Exactly solvable pieces for the mixed-spin (3/2, 2) Heisenberg model on a 1/2-depleted face-centred cubic lattice, J = (1, 1, 1, 1)

Spins 3/2 (A and C sites) and 2 (B sites) sit on an infinite face-centred cubic lattice with 1/2 of its sites removed. Its 3D cell has four sites (A1, A2, B, C), and B(0,1,0) is B shifted by (0,1,0) cells. Each cell's ten bonds form four symmetry classes:
class 1, J₁ = 1: A1–B(0,1,0), A2–B (making three-site paths)
class 2, J₂ = 1: A1–A2, A1–A2(−1,0,0) (making chains)
class 3, J₃ = 1: A1–B, A1–B(−1,0,0), A2–B(0,1,0), A2–B(1,1,0) (making one-dimensional strands)
class 4, J₄ = 1: A1–C(0,0,1), A2–C (making three-site paths)
H = Σ J Sᵢ·Sⱼ counts each bond once, with ħ = 1. Bound the ground-state energy per site, e.

Decimal bounds are rounded outwards (lower ones down, upper ones up). Gaps and percentages come from the printed numbers.

Let cₖ be the mean of ⟨S·S⟩ over class k. The classes have 1/2, 1/2, 1 and 1/2 bonds per site, so e = (1/2)c₁ + (1/2)c₂ + c₃ + (1/2)c₄. An operator inequality on a small piece, averaged over its symmetry copies, constrains c₁, c₂, c₃ and c₄ in any state. Minimizing e under such constraints gives a lower bound. A piece's sites are numbered as listed, and a sum of spins shares its letter with its quantum number.

Single bonds allow −9/2 ≤ c₁, c₃ ≤ 3 for spins 3/2 and 2 and −15/4 ≤ c₂, c₄ ≤ 9/4 for spins 3/2 and 3/2, so e ≥ −21/2, with the optimum c = (−9/2, −15/4, −9/2, −15/4).

Stars.
(a) On the four-arm star {A1, C(0,0,1), B, B(−1,0,0), B(0,1,0)}, K = S₂+S₃+S₄+S₅ and T = S₁+K give S₁·K = (1/2)T(T+1) − (1/2)K(K+1) − 15/8, with minimum −51/4 at (K, T) = (15/2, 6) (next −45/4 at (13/2, 5), then −39/4 at (11/2, 4)). Its bonds 1–5 (class 1), 1–3, 1–4 (class 3) and 1–2 (class 4) give c₁ + 2c₃ + c₄ ≥ −51/4, which the last optimum's −69/4 violates.
(b) On the six-arm star {A1, A2, A2(−1,0,0), C(0,0,1), B, B(−1,0,0), B(0,1,0)}, K = S₂+…+S₇ and T = S₁+K give S₁·K = (1/2)T(T+1) − (1/2)K(K+1) − 15/8, with minimum −69/4 at (K, T) = (21/2, 9) (next −63/4 at (19/2, 8), then −57/4 at (17/2, 7)). Its bonds 1–7 (class 1), 1–2, 1–3 (class 2), 1–5, 1–6 (class 3) and 1–4 (class 4) give c₁ + 2c₂ + 2c₃ + c₄ ≥ −69/4, which the last optimum's −99/4 violates.
By (a) and (b), e = (1/4)(c₁ + 2c₃ + c₄) + (1/4)(c₁ + 2c₂ + 2c₃ + c₄) ≥ −51/16 − 69/16 = −15/2, now at c = (−3, −9/4, −7/2, −11/4).

Simplices.
(c) On the triangle {A1, A2, B}, T = S₁+S₂+S₃ gives S₁·S₂ + S₁·S₃ + S₂·S₃ = (1/2)T(T+1) − 27/4, with minimum −27/4 at T = 0 (next −23/4 at 1, then −15/4 at 2). Its bonds 2–3 (class 1), 1–2 (class 2) and 1–3 (class 3) give c₁ + c₂ + c₃ ≥ −27/4, which the last optimum's −35/4 violates.
The new optimum also rests on pieces of an earlier kind.
(d) On the two-arm star {C, A2, A1(0,0,−1)}, K = S₂+S₃ and T = S₁+K give S₁·K = (1/2)T(T+1) − (1/2)K(K+1) − 15/8, with minimum −6 at (K, T) = (3, 3/2) (next −9/2 at (2, 1/2), then −7/2 at (3, 5/2)). Its two bonds of class 4 give 2c₄ ≥ −6, which the last optimum's −11/2 satisfies.
(e) On the three-arm star {A1, C(0,0,1), B, B(−1,0,0)}, K = S₂+S₃+S₄ and T = S₁+K give S₁·K = (1/2)T(T+1) − (1/2)K(K+1) − 15/8, with minimum −39/4 at (K, T) = (11/2, 4) (next −33/4 at (9/2, 3), then −27/4 at (7/2, 2)). Its bonds 1–3, 1–4 (class 3) and 1–2 (class 4) give 2c₃ + c₄ ≥ −39/4, which the last optimum's −39/4 just meets.
By (d), (e) and (c), e = (1/8)(2c₄) + (1/4)(2c₃ + c₄) + (1/2)(c₁ + c₂ + c₃) ≥ −3/4 − 39/16 − 27/8 = −105/16, now at c = (−9/8, −9/4, −27/8, −3).

Complete multipartite pieces gain nothing, as c = (−3, −3/8, −27/8, −3) has the same energy and satisfies the earlier ones and all 4 inequalities kept for these pieces, which aren't listed here.

Pieces with weighted inner bonds.
(f) On the 7-site piece {B, A2, A1, A1(1,0,0), A1(0,−1,0), A2(0,−1,0), A2(−1,−1,0)}, K = S₃+S₄, L = S₂+K, M = S₆+S₇, N = S₅+M, P = L+N and T = S₁+P give 7S₁·P + 4S₅·M + 4S₂·K = (7/2)T(T+1) − (7/2)P(P+1) + 2N(N+1) − 2M(M+1) + 2L(L+1) − 2K(K+1) − 36, with minimum −112 at (K, L, M, N, P, T) = (3, 5/2, 3, 5/2, 5, 3), (3, 5/2, 3, 7/2, 6, 4) and (3, 7/2, 3, 7/2, 7, 5) (next −108), up to swapping like groups of sites. Its bonds 1–2, 1–5 (class 1), 2–3, 2–4, 5–6, 5–7 (class 2) and 1–3, 1–4, 1–6, 1–7 (class 3), counted with their weights, give 14c₁ + 16c₂ + 28c₃ ≥ −112, which the last optimum's −285/2 violates.
(g) On the 7-site piece {B, A2, A1, A1(1,0,0), A1(0,−1,0), A2(0,−1,0), A2(−1,−1,0)}, K = S₃+S₄, L = S₂+K, M = S₆+S₇, N = S₅+M, P = L+N and T = S₁+P give 9S₁·P + 4S₅·M + 4S₂·K = (9/2)T(T+1) − (9/2)P(P+1) + 2N(N+1) − 2M(M+1) + 2L(L+1) − 2K(K+1) − 42, with minimum −144 at (K, L, M, N, P, T) = (3, 7/2, 3, 7/2, 7, 5), (3, 7/2, 3, 9/2, 8, 6) and (3, 9/2, 3, 9/2, 9, 7) (next −140 at (3, 5/2, 3, 7/2, 6, 4) and (3, 5/2, 3, 9/2, 7, 5)), up to swapping like groups of sites. Its bonds 1–2, 1–5 (class 1), 2–3, 2–4, 5–6, 5–7 (class 2) and 1–3, 1–4, 1–6, 1–7 (class 3), counted with their weights, give 18c₁ + 16c₂ + 36c₃ ≥ −144, which the last optimum's −363/2 violates.
By (d), (f) and (g), e = (1/4)(2c₄) + (1/64)(14c₁ + 16c₂ + 28c₃) + (1/64)(18c₁ + 16c₂ + 36c₃) ≥ −3/2 − 7/4 − 9/4 = −11/2, now at c = (−14/5, 0, −13/5, −3).

Trial states give upper bounds.
Point the spins in a plane, with A1 at 0°, A2 at 45°, B at 195°, C at 225°, and turn them by 0°, 15° and 315° per cell along the three axes. Then c₁ = 3cos 150°, c₂ = (9/4)cos 45°, c₃ = 3cos 165° and c₄ = (9/4)cos 180°, so e ≤ −4.5263.
Put B and C down and A1 and A2 up in every cell. Then 2 of 2, 0 of 2, 4 of 4 and 2 of 2 bonds are antiparallel, so c = (−3, 9/4, −3, −9/4) and e ≤ −9/2 = −4.5.
On each antiparallel bond, with i up and j down, now apply exp(−2iθ SˣᵢSʸⱼ), and write s = sin θ, u = cos θ. These gates commute, and a partner of spin S shortens a site's mean spin by u^(2S). Summing 2S over a site's partners gives m = 15 (A1, A2), 18 (B) and 6 (C). With g = uᵐ⁻¹, a gated bond's ⟨S·S⟩ is multiplied by gᵢgⱼ + s(gᵢ + gⱼ), and any other's by u^(2S) for each partner that its ends don't share:
  c₁ = −3u³¹ − 3su¹⁴ − 3su¹⁷
  c₂ = (9/4)u¹⁴
  c₃ = −3u³¹ − 3su¹⁴ − 3su¹⁷
  c₄ = −(9/4)u¹⁹ − (9/4)su⁵ − (9/4)su¹⁴
At s = 0.07, c ≈ (−3.18438, 2.17395, −3.18438, −2.45517) and e ≤ −4.9171.

Each row keeps the pieces above it, except in the last column. Gaps run from the exact fractions above to the −4.9171 of the gated state, relative to its magnitude.
pieces added | inequalities kept for these pieces (the strongest for each left side) | e ≥ | gap | e ≥ from these and single bonds
single bonds | 8 | −10.5000 | 114% | −10.5000
stars | 32 | −7.5000 | 53% | −7.5000
simplices | 1 | −6.5625 | 33% | −7.5000
complete multipartite pieces | 4 | −6.5625 | 33% | −7.3125
pieces with weighted inner bonds | 254 | −5.5000 | 12% | −5.8310
The last column also rests on:
  2c₁ + 2c₃ ≥ −15, from equal weights on the square {A1, A2, B, B(0,1,0)} (opposite corners first)
  4c₃ ≥ −15, from equal weights on the square {A1, A2(−1,−1,0), B, B(−1,0,0)} (opposite corners first)
  c₁ + 2c₂ + 2c₃ ≥ −21/2, from equal weights on the braced square {A1, B(0,1,0), A2, A2(−1,0,0)}
  3c₁ + 5c₂ + 10c₃ + 5c₄ ≥ −54, from weights 5 (1–2, 1–3, 1–4, 1–5) and 3 (4–5) on the 5-site piece {A1, C(0,0,1), B(−1,0,0), A2, B}
  10c₁ + 7c₂ + 10c₃ + 7c₄ ≥ −75, from weights 7 (1–2, 1–3, 1–4, 1–5) and 3 (3–4, 3–5) on the 5-site piece {A1, C(0,0,1), A2, B, B(0,1,0)}
  for simplices, e = (1/2)c₃ + (1/2)c₄ + (1/2)(c₁ + c₂ + c₃) ≥ −9/4 − 15/8 − 27/8 = −15/2
  for complete multipartite pieces, e = (1/2)c₄ + (1/8)(2c₁ + 2c₃) + (1/16)(4c₃) + (1/4)(c₁ + 2c₂ + 2c₃) ≥ −15/8 − 15/8 − 15/16 − 21/8 = −117/16
  for pieces with weighted inner bonds, e = (16/71)c₄ + (5/142)(3c₁ + 5c₂ + 10c₃ + 5c₄) + (1/71)(10c₁ + 7c₂ + 10c₃ + 7c₄) + (1/71)(18c₁ + 16c₂ + 36c₃) ≥ −60/71 − 135/71 − 75/71 − 144/71 = −414/71
Of the inequalities kept in all rows together, 279 aren't printed above, as no bound in the table needs them.

So −5.5000 ≤ e ≤ −4.9171. The gated state leaves slack 1.0897 in (d), 13.0392 in (f) and 6.8267 in (g). Multiplied by 1/4, 1/64 and 1/64, that is 47%, 35% and 18% of the gap of 0.5829. With e ≤ −4.9171, single bonds and the lettered inequalities force −3.958 ≤ c₃ ≤ −0.084; −3.000 ≤ c₄ ≤ −1.834.

Varying J₂ alone also uses:
  6c₁ + 10c₂ + 10c₃ + 5c₄ ≥ −237/4, from weights 5 (1–2, 1–3, 1–4, 1–5, 1–6) and 3 (3–4, 5–6) on the 6-site piece {A1, C(0,0,1), A2, B, A2(−1,0,0), B(−1,0,0)}
  6c₁ + 14c₂ + 14c₃ + 7c₄ ≥ −327/4, from weights 7 (1–2, 1–3, 1–4, 1–5, 1–6) and 3 (3–4, 5–6) on the 6-site piece {A1, C(0,0,1), A2, B, A2(−1,0,0), B(−1,0,0)}
The bound is then a broken line:
J₂ | optimal c | e ≥
0 to 8/9 | (−15/4, 63/32, −3, −3) | −51/8 + (63/64)J₂
8/9 to 8/7 | (−14/5, 0, −13/5, −3) | −11/2
8/7 to 2 | (−1/2, −7/8, −13/4, −3) | −5 − (7/16)J₂